A local average in the hard-core lattice gas on the stacked honeycomb lattice with two types of bond

The infinite stacked honeycomb lattice has sites A and B in each cell (x,y,z). With a bare letter meaning cell 0, the bonds of type 1 are the translates of A–B, A–B(−1,0,0) and A–B(0,−1,0); those of type 2 are the translates of A–A(0,0,1) and B–B(0,0,1). Each site holds n = 0 or 1 particles. The Boltzmann weight has a factor (1 − nᵢnⱼ) for each bond of type 1, (1/3)^(nᵢnⱼ) for each bond of type 2 and (1/4)^nᵢ for each site. Bound ⟨nᵢ⟩ on site A, averaged over the lattice's symmetries, in any periodic Gibbs state.

Bounds are rounded outwards (lower ones down, upper ones up), and the gaps between them come from the printed numbers.

Averaging over lattice symmetries keeps a state Gibbs. In a Gibbs state any finite set of free sites has Boltzmann probabilities given its boundary (the Dobrushin–Lanford–Ruelle equations), but the boundary's distribution is unknown. So any quantity's average lies between its least and greatest conditional mean, and terms that average to zero by symmetry may be added to it first. The tables give these conditional means, with one boundary state for each distinct row of means, and in each ⟨X⟩ is the wanted average. Boundary states that break an exclusion, or leave the free sites no allowed state, cannot occur and are left out.

Let site 0 = A be free, with the boundary 1 = B, 2 = B(−1,0,0), 3 = B(0,−1,0), 4 = A(0,0,1), 5 = A(0,0,−1). Take X = n₀, Y = (n₁ + n₂ + n₃ + n₄ + n₅)/5 and V = (n₁ + n₂ + n₃)/3. By symmetry ⟨X⟩ = ⟨Y⟩ and ⟨X⟩ = ⟨V⟩.
boundary | odds 0:1 | X | Y | V | X − (1/3)(X − Y) − (1/8)(X − V) | X − (9/25)(X − Y) + (6/31)(X − V)
00000 | 4:1 | 1/5 | 0 | 0 | 13/120 | 646/3875
00001 | 12:1 | 1/13 | 1/5 | 0 | 13/120 | 0.136
00011 | 36:1 | 1/37 | 2/5 | 0 | 0.148 | 0.1665
00100 | 1:0 | 0 | 1/5 | 1/3 | 13/120 | 0.007
00101 | 1:0 | 0 | 2/5 | 1/3 | 0.175 | 0.079
00111 | 1:0 | 0 | 3/5 | 1/3 | 0.242 | 0.151
01100 | 1:0 | 0 | 2/5 | 2/3 | 0.217 | 0.015
01101 | 1:0 | 0 | 3/5 | 2/3 | 0.283 | 0.087
01111 | 1:0 | 0 | 4/5 | 2/3 | 0.350 | 0.159
11100 | 1:0 | 0 | 3/5 | 1 | 0.325 | 0.022
11101 | 1:0 | 0 | 4/5 | 1 | 0.392 | 0.094
11111 | 1:0 | 0 | 1 | 1 | 0.458 | 0.166
X − (1/3)(X − Y) − (1/8)(X − V) is least at 00000, 00001 and 00100, so ⟨X⟩ ≥ 13/120. X − (9/25)(X − Y) + (6/31)(X − V) is greatest at 00000, so ⟨X⟩ ≤ 646/3875.

Let sites 0 = B(−1,0,0) and 1 = A be free, with the boundary 2 = A(−1,0,0), 3 = A(−1,1,0), 4 = B(−1,0,1), 5 = B(−1,0,−1), 6 = B, 7 = B(0,−1,0), 8 = A(0,0,1), 9 = A(0,0,−1). Take X = (n₀ + n₁)/2, Y = (n₂ + n₃ + n₄ + n₅ + n₆ + n₇ + n₈ + n₉)/8 and V = (n₄ + n₅ + n₈ + n₉)/4. By symmetry ⟨X⟩ = ⟨Y⟩ and ⟨X⟩ = ⟨V⟩.
boundary | odds 00:01:10 | X | Y | V | X − (7/16)(X − Y) + (3/32)(X − V) | X − (1/32)(X − Y) − (2/23)(X − V)
00000000 | 4:1:1 | 1/6 | 0 | 0 | 7/64 | 0.147
00000001 | 12:1:3 | 1/8 | 1/8 | 1/4 | 0.113 | 0.136
00000011 | 36:1:9 | 5/46 | 1/4 | 1/2 | 0.134 | 0.147
00000100 | 4:0:1 | 1/10 | 1/8 | 0 | 0.120 | 0.092
00000101 | 4:0:1 | 1/10 | 1/4 | 1/4 | 0.152 | 0.118
00000111 | 4:0:1 | 1/10 | 3/8 | 1/2 | 0.183 | 0.143
00001100 | 4:0:1 | 1/10 | 1/4 | 0 | 0.175 | 0.096
00001101 | 4:0:1 | 1/10 | 3/8 | 1/4 | 0.206 | 0.122
00001111 | 4:0:1 | 1/10 | 1/2 | 1/2 | 0.238 | 271/1840
00010010 | 12:1:1 | 1/14 | 1/4 | 1/2 | 7/64 | 0.114
00010100 | 12:0:1 | 1/26 | 1/4 | 1/4 | 0.111 | 0.063
00010110 | 12:0:1 | 1/26 | 3/8 | 1/2 | 0.142 | 0.089
00011100 | 12:0:1 | 1/26 | 3/8 | 1/4 | 0.166 | 0.067
00011110 | 12:0:1 | 1/26 | 1/2 | 1/2 | 0.197 | 0.093
00110100 | 36:0:1 | 1/74 | 3/8 | 1/2 | 0.126 | 0.067
00111100 | 36:0:1 | 1/74 | 1/2 | 1/2 | 0.181 | 0.071
01000100 | 1:0:0 | 0 | 1/4 | 0 | 7/64 | 0.008
01000101 | 1:0:0 | 0 | 3/8 | 1/4 | 0.141 | 0.033
01000111 | 1:0:0 | 0 | 1/2 | 1/2 | 0.172 | 0.059
01001100 | 1:0:0 | 0 | 3/8 | 0 | 0.164 | 0.012
01001101 | 1:0:0 | 0 | 1/2 | 1/4 | 0.195 | 0.037
01001111 | 1:0:0 | 0 | 5/8 | 1/2 | 0.227 | 0.063
11001100 | 1:0:0 | 0 | 1/2 | 0 | 0.219 | 0.016
11001101 | 1:0:0 | 0 | 5/8 | 1/4 | 0.250 | 0.041
11001111 | 1:0:0 | 0 | 3/4 | 1/2 | 0.281 | 0.067
X − (7/16)(X − Y) + (3/32)(X − V) is least at 00000000, 00010010 and 01000100, so ⟨X⟩ ≥ 7/64. X − (1/32)(X − Y) − (2/23)(X − V) is greatest at 00001111, so ⟨X⟩ ≤ 271/1840.

Using every such identity gives a linear program for the boundary states' probabilities. Each row below adds one set of free sites, which replaces any that it contains. Gaps are relative to |⟨nᵢ⟩|, which is 0.119 at the last row's midpoint.
region added | unknowns | ⟨nᵢ⟩ ≥ | ⟨nᵢ⟩ ≤ | gap | time
each single site | 12 | 0.108 | 0.167 | 50% | 0.01 s
A, A(0,0,1) | 46 | 0.108 | 0.145 | 31% | 0.02 s
B(−1,0,0), A | 80 | 0.111 | 0.124 | 11% | 0.04 s
B(−1,0,0), A, A(0,0,1) | 432 | 0.1143 | 0.1234 | 7.6% | 0.2 s
A, A(0,0,1), A(0,0,2) | 700 | 0.1145 | 0.1234 | 7.5% | 0.8 s
B(−1,0,0), A, B(−1,0,1), A(0,0,1) | 602 | 0.1145 | 0.1234 | 7.5% | 0.7 s

In row 4, the range is [0.0000, 0.2001] from one region and its own symmetries alone, [0.1100, 0.1389] with identities between single sites and [0.1143, 0.1239] with those between pairs. The largest shifts, in total variation, that each neighbour alone can cause in a site's distribution sum to as much as 3×1/5 + 2×8/65 ≈ 0.846, so Dobrushin's criterion proves the Gibbs state unique. With the weight (1/3)^(nᵢnⱼ) changed to w^(nᵢnⱼ), row 4 gives [0.1107, 0.1209] at w = 1/8, [0.1120, 0.1218] at w = 1/5, [0.1170, 0.1256] at w = 1/2 and [0.1197, 0.1280] at w = 2/3.